Sums of squares for a spin-½ chain of period two with XXZ, YZY, ZXX, XZ and Z terms

Each cell n ∈ ℤ has two spins ½, with Pauli matrices (Xₙ, Yₙ, Zₙ) and (X′ₙ, Y′ₙ, Z′ₙ), and

H = Σₙ [X′ₙXₙ₊₁Z′ₙ₊₁ − 0.5 Y′ₙZₙ₊₁Y′ₙ₊₁ − 1.5 Z′ₙXₙ₊₁X′ₙ₊₁ − 2 XₙZ′ₙ + Z′ₙ].

Bound the ground-state energy per cell, e, by writing H as a constant plus squares.

Bounds are rounded outwards (lower ones down, upper ones up), but values after ≈ are rounded to the nearest. Gaps come from the printed numbers.

Term by term, e ≥ −6. Anticommuting terms do better: (X′₁X₂Z′₂ + Z′₁)² = 2 and (−1.5Z′₁X₂X′₂ − 0.5Y′₂Z₃Y′₃ − 2X₂Z′₂)² = 6.5, so e ≥ −√2 − √6.5 ≥ −3.964.

A square A†A has a nonnegative mean, and a Pauli string's lies in [−1, 1]. Write ≃ for equality once summed over translates.
A = 3 − 2X₂Z′₂ − 2Z′₁X₂X′₂ has A†A = 17 − 12X₂Z′₂ − 12Z′₁X₂X′₂ ≃ 17 − 12X₁Z′₁ − 12Z′₁X₂X′₂.
B = 4 − X′₁ + 2Z′₁ − 2X₁Z′₁ + 3X′₁X₂Z′₂ − Y′₁Z₂Y′₂ has B†B = 35 − 8X₁ − 8X′₁ + 16Z′₁ − 16X₁Z′₁ − 6X₂Z′₂ + 24X′₁X₂Z′₂ − 8Y′₁Z₂Y′₂ ≃ 35 − 8X₁ − 8X′₁ + 16Z′₁ − 22X₁Z′₁ + 24X′₁X₂Z′₂ − 8Y′₁Z₂Y′₂.
C = 4 + 2Z′₁ + 2X₂ + 2X′₂ − Y′₁Z₂Y′₂ − 2Z′₁X₂X′₂ has C†C = 33 + 16Z′₁ + 16X₂ + 16X′₂ − 8Y′₁Z₂Y′₂ − 16Z′₁X₂X′₂ ≃ 33 + 16X₁ + 16X′₁ + 16Z′₁ − 8Y′₁Z₂Y′₂ − 16Z′₁X₂X′₂.
The summand of H is then ≃ (13/144) A†A + (1/24) B†B + (1/48) C†C − 265/72 − (1/12) Z′₁X₂X′₂, so e ≥ −265/72 − 1/12 = −271/72 ≈ −3.7639.

A better choice:
D = 5Y′₂ − 3iX₂X′₂ + 4iX₂Z′₂ + 5Z′₁Y′₂ − 3iZ′₁X₂X′₂ + 4iZ′₁X₂Z′₂ has D†D = 100 + 100Z′₁ − 80X₂X′₂ − 60X₂Z′₂ − 80Z′₁X₂X′₂ − 60Z′₁X₂Z′₂ ≃ 100 + 100Z′₁ − 80X₁X′₁ − 60X₁Z′₁ − 80Z′₁X₂X′₂ − 60Z′₁X₂Z′₂.
E = 3 − 9iY′₂ − 6X₂X′₂ − 4iZ′₁Y′₂ − 2X′₁X₂Z′₂ − 6Z′₁X₂X′₂ + 6Z′₁X₂Z′₂ has E†E = 218 + 144Z′₁ − 84X₂X′₂ − 156X₂Z′₂ + 24Y′₁Y′₂ + 36X′₁X₂X′₂ − 12X′₁X₂Z′₂ − 144Z′₁X₂X′₂ − 120Z′₁X₂Z′₂ ≃ 218 + 144Z′₁ − 84X₁X′₁ − 156X₁Z′₁ + 24Y′₁Y′₂ + 36X′₁X₂X′₂ − 12X′₁X₂Z′₂ − 144Z′₁X₂X′₂ − 120Z′₁X₂Z′₂.
F = 1 + X₁Z′₁ − 2iZ′₁Y′₂ − X′₁X₂Z′₂ − 3Z′₁X₂X′₂ has F†F = 16 + 2X₁Z′₁ − 12X₂Z′₂ + 6Y′₁Y′₂ − 2X′₁X₂Z′₂ − 6Z′₁X₂X′₂ − 6X₁X₂X′₂ ≃ 16 − 10X₁Z′₁ + 6Y′₁Y′₂ − 2X′₁X₂Z′₂ − 6Z′₁X₂X′₂ − 6X₁X₂X′₂.
G = 12 − iY′₂ + 4X₁X′₁ − 6X₁Z′₁ + 6X′₁X₂Z′₂ − 3Y′₁Z₂Y′₂ − 2Z′₁X₂X′₂ + 4Z′₁X₂Z′₂ has G†G = 262 + 96X₁X′₁ − 144X₁Z′₁ − 24Y′₁Y′₂ − 12X′₁X₂X′₂ + 144X′₁X₂Z′₂ − 72Y′₁Z₂Y′₂ − 56Z′₁X₂X′₂ + 92Z′₁X₂Z′₂ + 24X₁X₂X′₂.
The summand of H is then ≃ 0.0063 D†D + 0.00243 E†E + 0.0194 F†F + 0.00728 G†G − 3.3775 + 0.02008 Z′₁ + 0.00924 X₁X′₁ − 0.0006 X₁Z′₁ − 0.00012 X′₁X₂X′₂ + 0.01964 X′₁X₂Z′₂ + 0.02416 Y′₁Z₂Y′₂ − 0.122 Z′₁X₂X′₂ − 0.00016 Z′₁X₂Z′₂ − 0.05832 X₁X₂X′₂, so e ≥ −3.63182, after subtracting the sizes of the leftover strings.

Matrix-product states of bond dimension χ give e ≤ −3.159 (χ = 2) and −3.162 (χ = 4 to 32). From its unrounded means, the best has ⟨D†D⟩ = 6.7, ⟨E†E⟩ = 17.5, ⟨F†F⟩ = 2.72 and ⟨G†G⟩ = 24.6. With their weights these contribute 0.042 + 0.043 + 0.053 + 0.179 = 0.317 to its excess of about 0.470 over −3.63182, and the leftover strings the rest. The best product state found has −3.045, which puts the correlation energy at about 0.117. Gaps to −3.162 below are fractions of that.

A semidefinite program finds the best squares built from all strings, of limited length, in a window of sites (ordered 1, 1′, 2, …), with leftover terms of H bounded by their size:

most factors | most sites spanned | window | strings | e ≥ | gap | time
1 | 1 | 4 | 13 | −6 | 24× | 0.02 s
1 | 1 | 12 | 37 | −6 | 24× | 0.03 s
2 | 2 | 4 | 40 | −3.671 | 435% | 0.04 s
2 | 2 | 10 | 112 | −3.538 | 321% | 0.6 s
2 | 3 | 6 | 100 | −3.230 | 58% | 0.3 s
3 | 3 | 4 | 112 | −3.402 | 205% | 0.2 s
3 | 3 | 6 | 208 | −3.182 | 17% | 3 s
2 | 3 | 10 | 184 | −3.216 | 46% | 5 s

So −3.182 ≤ e ≤ −3.162. The lower bound comes from the row (3, 3, 6), by a separate certificate that is not printed. The row (2, 3, 6) falls from −3.230 to −3.277 when the squares may not use Y′ₙ anywhere, −3.257 without Z′ₙ, −3.253 without XₙX′ₙ, −3.250 without X′ₙ, −3.245 without Y′ₙXₙ₊₁, −3.243 without XₙY′ₙ, −3.242 without Z′ₙZ′ₙ₊₁ and −3.240 without Z′ₙXₙ₊₁. Other strings, which it uses no more than these, were not tested.

uncertified mean | best row's optimum | trial state
X′ₙXₙ₊₁Z′ₙ₊₁ | −0.450 | −0.425
Y′ₙZₙ₊₁Y′ₙ₊₁ | 0.136 | 0.101
Z′ₙXₙ₊₁X′ₙ₊₁ | 0.488 | 0.471
XₙZ′ₙ | 0.740 | 0.756
Z′ₙ | −0.452 | −0.469
XₙX′ₙ | −0.212 | −0.215
Y′ₙY′ₙ₊₁ | −0.186 | −0.167
X′ₙXₙ₊₁X′ₙ₊₁ | −0.155 | −0.147
Z′ₙXₙ₊₁Z′ₙ₊₁ | −0.308 | −0.324